NH₃⁹⁺ as a chain with a short middle bond: a lower bound from the local energy, built term by term

An electron moves around these fixed nuclei, with positions (x, y, z) in bohr:
  1: charge 7 at (0, 0, −0.004)
  2: charge 1 at (0, 0, 0.256)
  3: charge 1 at (0, 0, 0.456)
  4: charge 1 at (0, 0, 0.716)
E is the ground-state energy. In atomic units, without the constant repulsion between the nuclei, H = −∇²/2 + V, where V is the sum over the nuclei of −(charge)/(distance from the nucleus). Write Δ for ∇².
A variational calculation with many Gaussians gives E ≈ −31.856 (computed). The task is to prove a lower bound without a basis set.

Terms that are alike share a coefficient, and are written as sums:
  Σ is over all the nuclei
  Σ_A is over nucleus 1
  Σ_B is over nucleus 2
  Σ_C is over nucleus 3
  Σ_D is over nucleus 4
  Σ_K is over the pair (2, 3), 0.20 apart
  Σ_L is over the pair (1, 2), 0.26 apart
  Σ_M is over the pair (3, 4), 0.26 apart
Inside a sum, a is the electron's distance from the first nucleus and b from the second. So |∇a| = 1 and Δa = 2/a, and c = ∇a·∇b is the cosine of the angle between the directions to the two nuclei. Also r² = x² + y² + z².

The local energy of φ = exp(−S) is
  W = Hφ/φ = V + ΔS/2 − |∇S|²/2.
For any state ψ, integration by parts gives ⟨ψ|H − W|ψ⟩ = ∫|∇ψ − ψ∇φ/φ|²/2 ≥ 0, so E ≥ inf W (Barta's inequality). Here S must be finite inside the region. It may have cusps, but no kink across a surface, which would add a delta function to W. W is concave in the coefficients of S, so optimizing them is a convex problem with one constraint for each configuration, and only a few constraints are active. Adding a multiple of f to S changes W at the rate Δf/2 − ∇S·∇f. It can raise the best bound by at most its coefficient times the sum of these rates, weighted by the active constraints' Lagrange multipliers. Limits are for ε → 0⁺. Where W diverges, the constraint is that its leading coefficient is not negative, and the rates are those of that coefficient. The rates use the printed coefficients. Multipliers and optimized values are only computed. The multipliers add up to 1, apart from those where W diverges, and negligible ones are left out. “Proved” means that W ≥ the bound was verified for all configurations by interval arithmetic on boxes, with 1/r as a coordinate far away, and with each pole bounded through its coefficient. Proved bounds are rounded down, and the gaps and their percentages come from the bounds and E as printed.

Start with S = α Σ_A(a) + β Σ_B(a) + γ Σ_C(a) + δ Σ_D(a), a product of orbitals on all the nuclei. W's poles at the nuclei must not be negative, so α ≥ 7, β ≥ 1, γ ≥ 1 and δ ≥ 1. But far away all the ∇a are parallel, so |∇S|² tends to at least 100, and the best bound is only −50. S needs each cusp only near its own nucleus.

Each new term comes from a scan of simple ones, with additive constants sized from the variational calculation. Every candidate in turn is added, with all the coefficients roughly optimized, and one is picked by how close its bound comes to the computed E, with a penalty for a long formula. The other candidates shown are sampled afterwards, favouring those that gain, but leaving out any that beat it or nearly tie. Pairs of the candidates shown are tried too, though some may be skipped. A pair is kept only if it looks clearly better than those tried that include the term picked and have no tiny coefficient. The search also tries dropping a term that it added earlier, or changing any additive constant in it. These tries are reported only when they are adopted.

Round 1. About 280 candidates are tried for a term ηf, including these:
  f = ln(10 Σ_A(exp(−4a)) + Σ_B(exp(−4a)) + Σ_C(exp(−4a)) + Σ_D(exp(−4a))).
  f = ln(Σ_A(exp(−8a)) + 0.5 Σ_B(exp(−8a)) + Σ_C(exp(−8a)) + Σ_D(exp(−8a))).
  f = 1/(0.01 + r²), Δf = 8r²/(0.01 + r²)³ − 6/(0.01 + r²)².
  f = Σ_M((a − b)⁴), Δf = Σ_M(8(a − b)³/a − 8(a − b)³/b + 24(1 − c)(a − b)²).
  f = Σ_A(a²/(0.5 + a)), Δf = Σ_A(6/(0.5 + a) − 6a/(0.5 + a)² + 2a²/(0.5 + a)³).
  f = Σ_K((a − b)³), Δf = Σ_K(−6a²/b + 30a + 6b²/a − 30b − 12ac + 12bc).
  f = Σ_K(ab/(0.05 + a + b)), Δf = Σ_K(2a/(b(0.05 + a + b)) + 2b/(a(0.05 + a + b)) + 2c/(0.05 + a + b) − 2a(2 + c)/(0.05 + a + b)² − 2b(2 + c)/(0.05 + a + b)² + 4ab(1 + c)/(0.05 + a + b)³).
With all the coefficients optimized again:
  f | best η | bound
  ln(10 Σ_A(exp(−4a)) + Σ_B(exp(−4a)) + Σ_C(exp(−4a)) + Σ_D(exp(−4a))) | −1.1 | −32.3
  ln(Σ_A(exp(−8a)) + 0.5 Σ_B(exp(−8a)) + Σ_C(exp(−8a)) + Σ_D(exp(−8a))) | −0.20 | −32.7
  1/(0.01 + r²) | no gain (meaning under about 1% of what is left to gain)
  Σ_M((a − b)⁴) | −7.3 | −45.4
  Σ_A(a²/(0.5 + a)) | no gain
  Σ_K((a − b)³) | no gain
  Σ_K(ab/(0.05 + a + b)) | 1.4 | −40.6
Keep ln(10 Σ_A(exp(−4a)) + Σ_B(exp(−4a)) + Σ_C(exp(−4a)) + Σ_D(exp(−4a))), so that S = α Σ_A(a) + β Σ_B(a) + γ Σ_C(a) + δ Σ_D(a) + η ln(10 Σ_A(exp(−4a)) + Σ_B(exp(−4a)) + Σ_C(exp(−4a)) + Σ_D(exp(−4a))).
With η = −1.1, δ = 0, γ = 0.06, β = 0.16 and α = 2.9, E ≥ −32.37 is proved, which leaves a gap of 0.51 to the computed E.
At the optimum, the active constraints are:
  (1) (0.18, 0, 0.11), 0.21 from nucleus 1: multiplier 0.692
  (2) (0, 0, −0.086), 0.082 from nucleus 1: multiplier 0.3
  (3) (0, 0, 0.274), 0.018 from nucleus 2: multiplier 0.008

Round 2. About 270 candidates are tried for a term ζf, including these:
  f = Σ_B(a²/(0.5 + a)), Δf = Σ_B(6/(0.5 + a) − 6a/(0.5 + a)² + 2a²/(0.5 + a)³).
  f = Σ_C(a²/(0.5 + a)), Δf = Σ_C(6/(0.5 + a) − 6a/(0.5 + a)² + 2a²/(0.5 + a)³).
  f = Σ_L(a/(0.5 + b)), Δf = Σ_L(2/(a(0.5 + b)) − 2a/(b(0.5 + b)²) − 2c/(0.5 + b)² + 2a/(0.5 + b)³).
  f = Σ_L(1/(a + b)), Δf = Σ_L(−2/(a(a + b)²) − 2/(b(a + b)²) + 4(1 + c)/(a + b)³).
  f = ln(Σ(1/(0.2 + a²))), for which, with m for the sum, ∇m = Σ((−2a/(0.2 + a²)²)∇a), Δm = Σ(8a²/(0.2 + a²)³ − 6/(0.2 + a²)²) and Δf = Δm/m − |∇m|²/m².
  f = Σ_L(a/(a + b)), Δf = Σ_L(2/(a(a + b)) − 2(2 + c)/(a + b)² − 2a/(b(a + b)²) + 4a(1 + c)/(a + b)³).
  f = Σ_K((a − b)⁴), Δf = Σ_K(8(a − b)³/a − 8(a − b)³/b + 24(1 − c)(a − b)²).
With all the coefficients optimized again:
  f | rates at (1), (2), (3) | weighted sum | best ζ | bound
  Σ_B(a²/(0.5 + a)) | 1.4, −2.6, 5.2 | 0.23 | 1.1 | −32.08
  Σ_C(a²/(0.5 + a)) | 1.96, −4.15, 6.21 | 0.16 | 1.8 | −32.07
  Σ_L(a/(0.5 + b)) | −3.5, 4.8, −58 | −1.4 | −0.30 | −31.98
  Σ_L(1/(a + b)) | 34, 52, −380 | 36 | 0.0065 | −32.14
  ln(Σ(1/(0.2 + a²))) | −2.3, 2.9, −11 | −0.81 | −0.19 | −32.23
  Σ_L(a/(a + b)) | −4.3, 4.2, −140 | −2.8 | −0.046 | −32.24
  Σ_K((a − b)⁴) | 0.040, −0.035, −0.018 | 0.017 | 7.3 | −32.29
Keep Σ_L(a/(0.5 + b)), so that S = α Σ_A(a) + β Σ_B(a) + γ Σ_C(a) + δ Σ_D(a) + η ln(10 Σ_A(exp(−4a)) + Σ_B(exp(−4a)) + Σ_C(exp(−4a)) + Σ_D(exp(−4a))) + ζ Σ_L(a/(0.5 + b)).
With ζ = −0.3, η = −0.86, δ = 0.13, γ = −0.01, β = 0.099 and α = 4.171, E ≥ −31.984 is proved, which leaves a gap of 0.13.
At the optimum, the active constraints are:
  (1) (0.31, 0, 0.16), 0.32 from nucleus 2: multiplier 0.43
  (2) (0, 0, −0.09), 0.086 from nucleus 1: multiplier 0.31
  (3) (0.061, 0, 0.105), 0.12 from nucleus 1: multiplier 0.26
  (4) (ε, 0, 0.456), on nucleus 3: εW → γ − 1.18η − 1 (to three digits), multiplier 0.14

Round 3. About 260 candidates are tried for a term κf, including these:
  f = ln(Σ(1/(0.02 + a²))), for which, with m for the sum, ∇m = Σ((−2a/(0.02 + a²)²)∇a), Δm = Σ(8a²/(0.02 + a²)³ − 6/(0.02 + a²)²) and Δf = Δm/m − |∇m|²/m².
  f = z/(0.03 + r²), Δf = 8r²z/(0.03 + r²)³ − 10z/(0.03 + r²)².
  f = Σ_K(1/(a + b)), Δf = Σ_K(−2/(a(a + b)²) − 2/(b(a + b)²) + 4(1 + c)/(a + b)³).
  f = Σ_L(a/(a + b)).
  f = ln(Σ_A(exp(−8a)) + Σ_B(exp(−8a)) + 30 Σ_C(exp(−8a)) + Σ_D(exp(−8a))).
With all the coefficients optimized again:
  f | rates at (1), (2), (3), (4) | weighted sum | best κ | bound
  ln(Σ(1/(0.02 + a²))) | 19, −26, −17, 0 | −4.3 | −0.0049 | −31.961
  z/(0.03 + r²) | 4.9, 370, −230, 0 | 57 | 0.0011 | −31.928
  Σ_K(1/(a + b)) | 14.5, 18.6, −34.7, −25.0 | −0.52 | no gain
  Σ_L(a/(a + b)) | −0.95, 3.3, −12, 0 | −2.5 | −0.018 | −31.945
  ln(Σ_A(exp(−8a)) + Σ_B(exp(−8a)) + 30 Σ_C(exp(−8a)) + Σ_D(exp(−8a))) | 11, 3.3, −39, −7.9 | −5.5 | −0.0056 | −31.953
Keep z/(0.03 + r²), so that S = α Σ_A(a) + β Σ_B(a) + γ Σ_C(a) + δ Σ_D(a) + η ln(10 Σ_A(exp(−4a)) + Σ_B(exp(−4a)) + Σ_C(exp(−4a)) + Σ_D(exp(−4a))) + ζ Σ_L(a/(0.5 + b)) + κz/(0.03 + r²).
With κ = 0.001, ζ = −0.266, η = −0.814, δ = 0.115, γ = 0.044, β = 0.106 and α = 4.286, E ≥ −31.931 is proved, which leaves a gap of 0.075.
At the optimum, the active constraints are:
  (1) (0.09, 0, 0.07), 0.12 from nucleus 1: multiplier 0.398
  (2) (0.35, 0, 0.17), 0.36 from nucleus 2: multiplier 0.31
  (3) (0, 0, −0.17), 0.17 from nucleus 1: multiplier 0.2
  (4) (0, 0, −0.05), 0.046 from nucleus 1: multiplier 0.07
  (5) (0, 0, 0.29), 0.034 from nucleus 2: multiplier 0.02
  (6) (0, 0, 0.469), 0.013 from nucleus 3: multiplier 0.002

Round 4. About 250 candidates are tried for a term νf, including these:
  f = Σ_L(ln(0.1 + (a − b)²)), Δf = Σ_L(4(a − b)/(a(0.1 + (a − b)²)) − 4(a − b)/(b(0.1 + (a − b)²)) + 4(1 − c)/(0.1 + (a − b)²) + 8(a − b)²(c − 1)/(0.1 + (a − b)²)²).
  f = 1/Σ(a), for which, with m for the sum, ∇m = Σ((1)∇a), Δm = Σ(2/a) and Δf = 2|∇m|²/m³ − Δm/m².
  f = Σ_A(a²/(0.2 + a)), Δf = Σ_A(6/(0.2 + a) − 6a/(0.2 + a)² + 2a²/(0.2 + a)³).
  f = Σ_M((a − b)³), Δf = Σ_M(−6a²/b + 30a + 6b²/a − 30b − 12ac + 12bc).
  f = Σ_M((a − b)⁴).
Two more from the sample are left out, because their weighted sums of rates are unreliable.
With all the coefficients optimized again:
  f | rates at (1), (2), (3), (4), (5), (6) | weighted sum | best ν | bound
  Σ_L(ln(0.1 + (a − b)²)) | 26, 3.8, −11, −57, −81, −8.0 | 3.7 | 0.0081 | −31.914
  1/Σ(a) | −6.2, 4.6, 6.1, 4.3, −49, −78 | −0.66 | no gain
  Σ_A(a²/(0.2 + a)) | 2.45, −3.89, −0.269, 7.52, −2.08, −4.05 | 0.19 | 0.012 | −31.927
  Σ_M((a − b)³) | 0.080, −0.23, 0.095, 0.14, 0.75, 7.0 | 0.018 | no gain
  Σ_M((a − b)⁴) | −0.026, 0.067, −0.033, −0.047, −0.26, −1.7 | −0.0081 | no gain
Keep Σ_L(ln(0.1 + (a − b)²)), so that S = α Σ_A(a) + β Σ_B(a) + γ Σ_C(a) + δ Σ_D(a) + η ln(10 Σ_A(exp(−4a)) + Σ_B(exp(−4a)) + Σ_C(exp(−4a)) + Σ_D(exp(−4a))) + ζ Σ_L(a/(0.5 + b)) + κz/(0.03 + r²) + ν Σ_L(ln(0.1 + (a − b)²)).
With ν = 0.008, κ = 0.001, ζ = −0.284, η = −0.863, δ = 0.15, γ = −0.016, β = 0.0923 and α = 4.1455, E ≥ −31.916 is proved, which leaves a gap of 0.060.

So far, S = 4.1455 Σ_A(a) + 0.0923 Σ_B(a) − 0.016 Σ_C(a) + 0.15 Σ_D(a) − 0.863 ln(10 Σ_A(exp(−4a)) + Σ_B(exp(−4a)) + Σ_C(exp(−4a)) + Σ_D(exp(−4a))) − 0.284 Σ_L(a/(0.5 + b)) + 0.001z/(0.03 + r²) + 0.008 Σ_L(ln(0.1 + (a − b)²))
gives E ≥ −31.916. The gap is 0.19% of the binding energy, −E.

The search went further. Those steps are left out, as each gained little or was not proved, but they did lead to a better bound. The best one proved is E ≥ −31.906, which leaves a gap of 0.050, and comes from
  S = 4.1063 Σ_A(a) + 0.097 Σ_B(a) + 0.02 Σ_C(a) + 0.138 Σ_D(a) − 0.867 ln(10 Σ_A(exp(−4a)) + Σ_B(exp(−4a)) + Σ_C(exp(−4a)) + Σ_D(exp(−4a))) − 0.27 Σ_L(a/(0.5 + b)) + 0.0008z/(0.03 + r²) + 0.006 Σ_L(ln(0.1 + (a − b)²)) + 0.003 Σ_D(1/(0.03 + a²)) + 0.0015z/(0.1 + r²).